Weighted clusters for the spin-1 bilinear-biquadratic model on the J₁–J₂ diamond lattice, J = (−1, −0.8), b = 2

Spins 1 sit on the infinite J₁–J₂ diamond lattice. Its 3D cell has two sites (A1, A2), and A2(1,0,0) is A2 shifted by (1,0,0) cells. Each cell's 16 bonds form two symmetry classes:
class 1, J₁ = −1: A1–A2, A1–A2(1,0,0), A1–A2(0,1,0), A1–A2(0,0,−1) (first neighbours, making a connected net)
class 2, J₂ = −0.8: A1–A1(1,0,0), A1–A1(0,1,0), A1–A1(0,0,1), A1–A1(1,−1,0), A1–A1(1,0,1), A1–A1(0,1,1), A2–A2(1,0,0), A2–A2(0,1,0), A2–A2(0,0,1), A2–A2(1,−1,0), A2–A2(1,0,1), A2–A2(0,1,1) (second neighbours, making separate nets)
H = Σ J [Sᵢ·Sⱼ + b (Sᵢ·Sⱼ)²] counts each bond once, with b = 2 and ħ = 1. Bound the ground-state energy per site, e.

Bounds are rounded outwards (lower ones down, upper ones up), and a tiny safety margin can shift even round values. Gaps and percentages come from the printed numbers.

Let c₁, c₂ be the means of ⟨S·S⟩ over each class and q₁, q₂ those of ⟨(S·S)²⟩ over each class. Then e = −2c₁ − 4.8 c₂ − 4q₁ − 9.6 q₂. One bond has S·S = −2, −1, 1 at total spin 0, 1, 2, with levels −6, −1, −3 in class 1; −4.8, −0.8, −2.4 in class 2. Term by term, e ≥ −2 × 6 − 6 × 4.8 = −40.8000.

Any state bounds e from above. These repeat a unit along the given cell vectors, perhaps with commuting or disjoint gates on top, so that interval arithmetic can evaluate them on the infinite lattice.
optimized unit | repeated by | e ≤
two unentangled spins | (1,0,0) (0,1,0) (0,0,1) | −27.2 + 10⁻⁶
two 10-site clusters | (2,−1,1) (1,−1,−2) (0,2,0) | −27.2984
two 10-site clusters joined by six 3-site gates | (2,−1,−1) (1,0,2) (0,2,0) | −27.3408

For Anderson's cluster bound, spread one cell's total couplings, −4 for c₁, −9.6 for c₂, −8 for q₁ and −19.2 for q₂, over the matching terms in a cluster, to make an operator W. Averaged over its symmetry copies, ⟨W⟩ = 2e in the ground state, so e ≥ λ/2 for its lowest eigenvalue λ. The weights can be tuned, and other terms added with weights that cancel over equivalent places, since neither changes that average. These are six of 40 clusters tried with tuned weights, each the best trade-off of bound and simplicity in its size range, except V, picked as a weaker contrast:
I, A1 with three of its 16 neighbours: A1, A2(1,0,0), A2(0,1,0), A2(0,0,−1)
II, A1 with four of its 16 neighbours: A1, A2, A2(1,0,0), A2(0,1,0), A2(0,0,−1)
III, a triangle with four of its 30 neighbours: A1, A2, A1(0,0,1), A1(−1,0,0), A1(0,−1,0), A1(1,0,1), A1(0,1,1)
IV, a tetrahedron with four of its 34 neighbours: A1, A2, A1(0,−1,0), A1(0,0,1), A1(−1,0,0), A1(1,−1,0), A1(1,0,1), A1(1,−1,1)
V, a class-2 tetrahedron with four of its 34 neighbours: A1, A1(1,0,0), A1(0,1,0), A1(0,0,−1), A2, A2(2,0,0), A2(0,2,0), A2(0,0,−2)
VI, a triangle with six of its 30 neighbours and one further site: A1, A2, A1(0,0,1), A1(1,0,1), A1(0,1,1), A2(1,1,1), A1(−1,0,0), A1(0,−1,0), A2(0,0,1), A2(0,0,−1)

The table has certified lower bounds on e, with the number of free weights in brackets. The gap is from a row's best bound to the best trial state's energy, relative to 9.2075, that state's depth below the infinite-temperature energy −272/15.
cluster | sites | bonds by class | equal weights | tuned weights | added pair terms | added four-site terms | gap | seconds
I | 4 | 3+3 | −31.7334 | none free | none free | none free | 48% | <0.1
II | 5 | 4+6 | −29.9605 | none free | none free | none free | 28% | <0.1
III | 7 | 4+11 | −29.4554 | −29.2085 (10) | none free | −29.2084 (15) | 20% | 0.9
IV | 8 | 4+15 | −29.4896 | −29.1857 (8) | none free | −29.1848 (16) | 20% | 2
V | 8 | 4+6 | −29.7015 | none free | none free | none free | 26% | 0.1
VI | 10 | 8+13 | −29.1854 | −28.8372 (16) | −28.7544 (26) | not run | 15% | 60
On VI, tuned weights close 19% of the gap from −29.1854 and added pair terms 4.5%. The 7 sites of III beat the 8 of V by 0.4931.

Number the sites of III from 1 to 7. Each row's terms share its weight evenly.
for | terms | equal weight | mean in a ground state of that W | tuned weight
c₁ | 1–2, 2–3 | −2 | −0.322 | −1.6
c₁ | 2–4, 2–5 | −2 | −0.465 | −2.4
c₂ | 1–3 | −48/55 | −0.236 | 5.2
c₂ | 1–4, 1–5, 3–4, 3–5 | −192/55 | −0.304 | 6.4
c₂ | 1–6, 1–7, 3–6, 3–7 | −192/55 | −0.324 | −26.6
c₂ | 4–5 | −48/55 | −0.441 | 1.2
c₂ | 6–7 | −48/55 | −0.679 | 4.2
q₁ | 1–2, 2–3 | −4 | 2.303 | −4.3
q₁ | 2–4, 2–5 | −4 | 2.464 | −3.7
q₂ | 1–3 | −96/55 | 2.236 | 3.5
q₂ | 1–4, 1–5, 3–4, 3–5 | −384/55 | 2.286 | 1.3
q₂ | 1–6, 1–7, 3–6, 3–7 | −384/55 | 2.291 | −29.1
q₂ | 4–5 | −96/55 | 2.441 | 0.6
q₂ | 6–7 | −96/55 | 2.679 | 4.5
Equal weights let q₂ be 2.236 on 1–3 but 2.679 on the equivalent 6–7. Tuning gives these two terms the weights 3.5 and 4.5, and both means become 2.295 in a mixture of the tuned W's lowest states. For total Sᶻ = 0, 1, 2, 3, 4, W's lowest levels are −58.4366, −58.4220, −57.2833, −55.8487, −53.1361, and no other sector goes below the least of them. With these rounded weights, interval Cholesky factorization proves W ≥ −58.4367, so e ≥ −29.2184. The table's −29.2085 comes from a separate certificate, with the weights tuned to seven decimals.

The best lower bound is the table's entry for VI with added pair terms, whose certificate isn't printed. So −28.7544 ≤ e ≤ −27.3408, which is 0.1408 to 1.5544 below the unentangled state's −27.2.
uncertified mean | optimum of cluster VI | best trial state | difference × coefficient in e
c₁ | −0.2196 | −0.0722 | −0.2948
c₂ | −0.2446 | −0.0245 | −1.0565
q₁ | 2.2100 | 2.0653 | 0.5788
q₂ | 2.2424 | 2.0147 | 2.1859
The last column adds up to 1.4134, which differs from cluster VI's gap of 1.4136 as its optimum's means are only approximate.

Retuning cluster IV, without added terms, at other values of b gives these bounds, beside its uncertified means:
b | e ≥ | c₁ | c₂ | q₁ | q₂
0.5 | −10.2001 | 1.00 | 1.00 | 1.00 | 1.00
1 | −13.6001 | 0.21 | 0.21 | 1.79 | 1.79
1.5 | −21.3861 | −0.27 | −0.30 | 2.27 | 2.30
2.5 | −36.9924 | −0.27 | −0.31 | 2.27 | 2.31
3 | −44.8029 | −0.27 | −0.32 | 2.27 | 2.31
4 | −60.4302 | −0.28 | −0.32 | 2.27 | 2.31
Used as a trial state at another b, the original ground state has energy e + (−2q₁ − 4.8 q₂)(b − 2), which can't be below that row's bound. Since e ≤ −27.3408, b = 4 gives 2q₁ + 4.8 q₂ ≤ (−60.4302 + 27.3408)/(−2) ≤ 16.545 and b = 1 gives 2q₁ + 4.8 q₂ ≥ (−13.6001 + 27.3408)/1 ≥ 13.740.